Bazley against Temple for masses 3, 1 and ∞ and charges −1, −1 and 10

In the 3D continuum (ħ = 1), three particles with masses 3, 1 and ∞ and charges −1, −1 and 10 have
H = p₁²/6 + p₂²/2 + 1/r₁₂ − 10/r₁₃ − 10/r₂₃.
E is the bottom of the spectrum, with particle 3 fixed.

Final and intermediate bounds are rounded outwards (lower ones down, upper ones up). Gaps come from the printed bounds.

1. Bazley's projection. Without 1/r₁₂ the ground state is exp(−30r₁₃ − 10r₂₃), at −150 − 50 = −200, and the next level is 75/2 higher. That alone gives E ≥ −200. The bare ground state has ⟨r₁₂⟩ = 3/60 + 3/20 − (3·30² + 7·30·10 + 3·10²)/(2·40³) = 41/256, so by Cauchy–Schwarz 1/r₁₂ is at least 1/(41/256) times its projector. That lifts this one state and leaves the next level where it is.
E ≥ −200 + min(1/(41/256), 75/2) = −7944/41 ≥ −193.757. It also shows that H's second level is at least −162.5.

2. Unscreened exponents. For ψ = exp(−30r₁₃ − 10r₂₃),
Hψ/ψ = −200 + 1/r₁₂.
1/r₁₃ has mean and standard deviation 30, and 1/r₂₃ has 10, independently. Particle 2's cloud has the potential 1/r − (10 + 1/r)e^(−20r), and ⟨1/r₁₂²⟩ = ∫k dk/((1 + k²/3600)(1 + k²/400))².
⟨1/r₁₂⟩ = 30·10·(30² + 3·30·10 + 10²)/40³ = 8.90625
⟨1/r₁₂²⟩ = 2·300²·1000/800² − 8·300⁴·ln(30/10)/800³ ≈ 142.207, so Var(1/r₁₂) ≈ 62.886
⟨1/(r₁₂r₁₃)⟩ = 30²·10·50/40² = 281.25, so their covariance is about 14.063
⟨1/(r₁₂r₂₃)⟩ = 10²·30·70/40² = 131.25, so their covariance is about 42.188
H's mean is −200 + 8.90625, between −191.094 and −191.093, so E ≤ −191.093. Its variance, about 62.886, is at most 62.89.
Temple's inequality, mean − variance/(second level − mean), gives E ≥ −191.094 − 62.89/(191.093 − 162.5) ≥ −193.294.

3. Screened exponents. For ψ = exp(−30r₁₃ − 9.2r₂₃),
Hψ/ψ = −192.32 − 0.8/r₂₃ + 1/r₁₂.
1/r₁₃ has mean and standard deviation 30, and 1/r₂₃ has 9.2, independently.
⟨1/r₁₂⟩ = 30·9.2·(30² + 3·30·9.2 + 9.2²)/39.2³ ≈ 8.30544
⟨1/r₁₂²⟩ = 2·276²·984.64/815.36² − 8·276⁴·ln(30/9.2)/815.36³ ≈ 124.419, so Var(1/r₁₂) ≈ 55.439
⟨1/(r₁₂r₁₃)⟩ = 30²·9.2·48.4/39.2² ≈ 260.798, so their covariance is about 11.635
⟨1/(r₁₂r₂₃)⟩ = 9.2²·30·69.2/39.2² ≈ 114.349, so their covariance is about 37.939
H's mean is −192.32 − 0.8·9.2 + 8.30544, between −191.375 and −191.374, so E ≤ −191.374. Its variance, about (0.8·9.2)² + 55.439 − 1.6·37.939, is at most 48.91.
Temple's inequality gives E ≥ −191.375 − 48.91/(191.374 − 162.5) ≥ −193.069.

4. Retuned exponents, aimed at Temple's bound. For ψ = exp(−30r₁₃ − 9.6r₂₃),
Hψ/ψ = −196.08 − 0.4/r₂₃ + 1/r₁₂.
1/r₁₃ has mean and standard deviation 30, and 1/r₂₃ has 9.6, independently.
⟨1/r₁₂⟩ = 30·9.6·(30² + 3·30·9.6 + 9.6²)/39.6³ ≈ 8.608398
⟨1/r₁₂²⟩ = 2·288²·992.16/807.84² − 8·288⁴·ln(30/9.6)/807.84³ ≈ 133.2481, so Var(1/r₁₂) ≈ 59.144
⟨1/(r₁₂r₁₃)⟩ = 30²·9.6·49.2/39.6² ≈ 271.0744, so their covariance is about 12.822
⟨1/(r₁₂r₂₃)⟩ = 9.6²·30·69.6/39.6² ≈ 122.7107, so their covariance is about 40.070
H's mean is −196.08 − 0.4·9.6 + 8.608398, between −191.312 and −191.311, so E ≤ −191.311. Its variance, about (0.4·9.6)² + 59.144 − 0.8·40.070, is at most 41.84.
Temple's inequality gives E ≥ −191.312 − 41.84/(191.311 − 162.5) ≥ −192.765.

Result: −192.765 ≤ E ≤ −191.374. Relative to the trial state's total binding, 191.374, the gaps are 4.5% (no repulsion), 1.2% (Bazley), 1.0% (Temple, unscreened exponents), 0.89% (Temple, screened exponents) and 0.73% (Temple, retuned exponents). A large basis gives −191.417 (uncertified), 1.348 above the lower bound and 0.043 below the upper. By Eckart's inequality, the ground state's weight in exp(−30r₁₃ − 9.2r₂₃) is at least (191.374 − 162.5)/(192.765 − 162.5) ≥ 0.954.

Second case. Three particles with masses 3, 1 and ∞ and charges −1/2, −1 and 10 have
H = p₁²/6 + p₂²/2 + 1/(2r₁₂) − 5/r₁₃ − 10/r₂₃.

1. Bazley's projection. Without 1/(2r₁₂) the ground state is exp(−15r₁₃ − 10r₂₃), at −75/2 − 50 = −175/2, and the next level is 225/8 higher. That alone gives E ≥ −87.5. The bare ground state has ⟨r₁₂⟩ = 3/30 + 3/20 − (3·15² + 7·15·10 + 3·10²)/(2·25³) = 0.1852, so by Cauchy–Schwarz 1/(2r₁₂) is at least (1/2)/0.1852 times its projector.
E ≥ −175/2 + min((1/2)/0.1852, 225/8) = −78525/926 ≥ −84.801. It also shows that H's second level is at least −59.375.

2. Unscreened exponents. For ψ = exp(−15r₁₃ − 10r₂₃),
Hψ/ψ = −87.5 + 1/(2r₁₂).
1/r₁₃ has mean and standard deviation 15, and 1/r₂₃ has 10, independently. Particle 2's cloud has the potential 1/r − (10 + 1/r)e^(−20r), and ⟨1/r₁₂²⟩ = ∫k dk/((1 + k²/900)(1 + k²/400))².
⟨1/r₁₂⟩ = 15·10·(15² + 3·15·10 + 10²)/25³ = 7.44
⟨1/r₁₂²⟩ = 2·150²·325/125² − 8·150⁴·ln(15/10)/125³ ≈ 95.2276, so Var(1/r₁₂) ≈ 39.874
⟨1/(r₁₂r₁₃)⟩ = 15²·10·35/25² = 126, so their covariance is about 14.4
⟨1/(r₁₂r₂₃)⟩ = 10²·15·40/25² = 96, so their covariance is about 21.6
H's mean is −87.5 + (1/2)·7.44, or −83.78, so E ≤ −83.78. Its variance, about (1/4)·39.874, is at most 9.969.
Temple's inequality, mean − variance/(second level − mean), gives E ≥ −83.78 − 9.969/(83.78 − 59.375) ≥ −84.189.

3. Screened exponents. For ψ = exp(−14.7r₁₃ − 9.8r₂₃),
Hψ/ψ = −84.035 − 0.1/r₁₃ − 0.2/r₂₃ + 1/(2r₁₂).
1/r₁₃ has mean and standard deviation 14.7, and 1/r₂₃ has 9.8, independently.
⟨1/r₁₂⟩ = 14.7·9.8·(14.7² + 3·14.7·9.8 + 9.8²)/24.5³ = 7.2912
⟨1/r₁₂²⟩ = 2·144.06²·312.13/120.05² − 8·144.06⁴·ln(14.7/9.8)/120.05³ ≈ 91.45654, so Var(1/r₁₂) ≈ 38.295
⟨1/(r₁₂r₁₃)⟩ = 14.7²·9.8·34.3/24.5² = 121.0104, so their covariance is about 13.830
⟨1/(r₁₂r₂₃)⟩ = 9.8²·14.7·39.2/24.5² = 92.1984, so their covariance is about 20.745
H's mean is −84.035 − 0.1·14.7 − 0.2·9.8 + (1/2)·7.2912, between −83.820 and −83.819, so E ≤ −83.819. Its variance, about (0.1·14.7)² + (0.2·9.8)² + (1/4)·38.295 − 0.1·13.830 − 0.2·20.745, is at most 10.05.
Temple's inequality gives E ≥ −83.820 − 10.05/(83.819 − 59.375) ≥ −84.232.

4. Retuned exponents, aimed at Temple's bound. For ψ = exp(−14.9r₁₃ − 9.9r₂₃),
Hψ/ψ = −12901/150 − 1/(30r₁₃) − 0.1/r₂₃ + 1/(2r₁₂).
1/r₁₃ has mean and standard deviation 14.9, and 1/r₂₃ has 9.9, independently.
⟨1/r₁₂⟩ = 14.9·9.9·(14.9² + 3·14.9·9.9 + 9.9²)/24.8³ ≈ 7.374537
⟨1/r₁₂²⟩ = 2·147.51²·320.02/124² − 8·147.51⁴·ln(14.9/9.9)/124³ ≈ 93.57122, so Var(1/r₁₂) ≈ 39.187
⟨1/(r₁₂r₁₃)⟩ = 14.9²·9.9·34.7/24.8² ≈ 124.0035, so their covariance is about 14.123
⟨1/(r₁₂r₂₃)⟩ = 9.9²·14.9·39.7/24.8² ≈ 94.26355, so their covariance is about 21.256
H's mean is −12901/150 − (1/30)·14.9 − 0.1·9.9 + (1/2)·7.374537, between −83.807 and −83.806, so E ≤ −83.806. Its variance, about ((1/30)·14.9)² + (0.1·9.9)² + (1/4)·39.187 − (1/30)·14.123 − 0.1·21.256, is at most 8.428.
Temple's inequality gives E ≥ −83.807 − 8.428/(83.806 − 59.375) ≥ −84.152.

Result: −84.152 ≤ E ≤ −83.819. Relative to the trial state's total binding, 83.819, the gaps are 4.4% (no repulsion), 1.2% (Bazley), 0.44% (Temple, unscreened exponents), 0.49% (Temple, screened exponents) and 0.40% (Temple, retuned exponents). A large basis gives −83.842 (uncertified). By Eckart's inequality, the ground state's weight in exp(−14.7r₁₃ − 9.8r₂₃) is at least (83.819 − 59.375)/(84.152 − 59.375) ≥ 0.986.

Third case. Three particles with masses 3, 1 and ∞ and charges −3/4, −1 and 10 have
H = p₁²/6 + p₂²/2 + 3/(4r₁₂) − 15/(2r₁₃) − 10/r₂₃.

1. Bazley's projection. Without 3/(4r₁₂) the ground state is exp(−45r₁₃/2 − 10r₂₃), at −675/8 − 50 = −1075/8, and the next level is 75/2 higher. That alone gives E ≥ −134.375. The bare ground state has ⟨r₁₂⟩ = 3/45 + 3/20 − (3·(45/2)² + 7·(45/2)·10 + 3·10²)/(2·(65/2)³) ≤ 0.1673, so by Cauchy–Schwarz 3/(4r₁₂) is at least (3/4)/0.1673 times its projector.
E ≥ −1075/8 + min((3/4)/0.1673, 75/2) ≥ −129.893. It also shows that H's second level is at least −96.875.

2. Unscreened exponents. For ψ = exp(−22.5r₁₃ − 10r₂₃),
Hψ/ψ = −134.375 + 3/(4r₁₂).
1/r₁₃ has mean and standard deviation 22.5, and 1/r₂₃ has 10, independently. Particle 2's cloud has the potential 1/r − (10 + 1/r)e^(−20r), and ⟨1/r₁₂²⟩ = ∫k dk/((1 + k²/2025)(1 + k²/400))².
⟨1/r₁₂⟩ = 22.5·10·(22.5² + 3·22.5·10 + 10²)/32.5³ ≈ 8.39782
⟨1/r₁₂²⟩ = 2·225²·606.25/406.25² − 8·225⁴·ln(22.5/10)/406.25³ ≈ 123.945, so Var(1/r₁₂) ≈ 53.422
⟨1/(r₁₂r₁₃)⟩ = 22.5²·10·42.5/32.5² ≈ 203.698, so their covariance is about 14.747
⟨1/(r₁₂r₂₃)⟩ = 10²·22.5·55/32.5² ≈ 117.160, so their covariance is about 33.182
H's mean is −134.375 + (3/4)·8.39782, between −128.077 and −128.076, so E ≤ −128.076. Its variance, about (9/16)·53.422, is at most 30.05.
Temple's inequality, mean − variance/(second level − mean), gives E ≥ −128.077 − 30.05/(128.076 − 96.875) ≥ −129.041.

3. Screened exponents. For ψ = exp(−22.3r₁₃ − 9.5r₂₃),
Hψ/ψ = −19201/150 − 1/(15r₁₃) − 0.5/r₂₃ + 3/(4r₁₂).
1/r₁₃ has mean and standard deviation 22.3, and 1/r₂₃ has 9.5, independently.
⟨1/r₁₂⟩ = 22.3·9.5·(22.3² + 3·22.3·9.5 + 9.5²)/31.8³ ≈ 8.05760
⟨1/r₁₂²⟩ = 2·211.85²·587.54/407.04² − 8·211.85⁴·ln(22.3/9.5)/407.04³ ≈ 114.422, so Var(1/r₁₂) ≈ 49.497
⟨1/(r₁₂r₁₃)⟩ = 22.3²·9.5·41.3/31.8² ≈ 192.943, so their covariance is about 13.259
⟨1/(r₁₂r₂₃)⟩ = 9.5²·22.3·54.1/31.8² ≈ 107.670, so their covariance is about 31.123
H's mean is −19201/150 − (1/15)·22.3 − 0.5·9.5 + (3/4)·8.05760, between −128.201 and −128.200, so E ≤ −128.200. Its variance, about ((1/15)·22.3)² + (0.5·9.5)² + (9/16)·49.497 − 0.1·13.259 − 0.75·31.123, is at most 27.95.
Temple's inequality gives E ≥ −128.201 − 27.95/(128.200 − 96.875) ≥ −129.094.

4. Retuned exponents, aimed at Temple's bound. For ψ = exp(−22.4r₁₃ − 9.8r₂₃),
Hψ/ψ = −19747/150 − 1/(30r₁₃) − 0.2/r₂₃ + 3/(4r₁₂).
1/r₁₃ has mean and standard deviation 22.4, and 1/r₂₃ has 9.8, independently.
⟨1/r₁₂⟩ = 22.4·9.8·(22.4² + 3·22.4·9.8 + 9.8²)/32.2³ ≈ 8.260771
⟨1/r₁₂²⟩ = 2·219.52²·597.8/405.72² − 8·219.52⁴·ln(22.4/9.8)/405.72³ ≈ 120.0552, so Var(1/r₁₂) ≈ 51.815
⟨1/(r₁₂r₁₃)⟩ = 22.4²·9.8·42/32.2² ≈ 199.1864, so their covariance is about 14.145
⟨1/(r₁₂r₂₃)⟩ = 9.8²·22.4·54.6/32.2² ≈ 113.2873, so their covariance is about 32.332
H's mean is −19747/150 − (1/30)·22.4 − 0.2·9.8 + (3/4)·8.260771, between −128.158 and −128.157, so E ≤ −128.157. Its variance, about ((1/30)·22.4)² + (0.2·9.8)² + (9/16)·51.815 − 0.05·14.145 − 0.3·32.332, is at most 23.14.
Temple's inequality gives E ≥ −128.158 − 23.14/(128.157 − 96.875) ≥ −128.898.

Result: −128.898 ≤ E ≤ −128.200. Relative to the trial state's total binding, 128.200, the gaps are 4.8% (no repulsion), 1.3% (Bazley), 0.66% (Temple, unscreened exponents), 0.70% (Temple, screened exponents) and 0.54% (Temple, retuned exponents). A large basis gives −128.233 (uncertified). By Eckart's inequality, the ground state's weight in exp(−22.3r₁₃ − 9.5r₂₃) is at least (128.200 − 96.875)/(128.898 − 96.875) ≥ 0.978.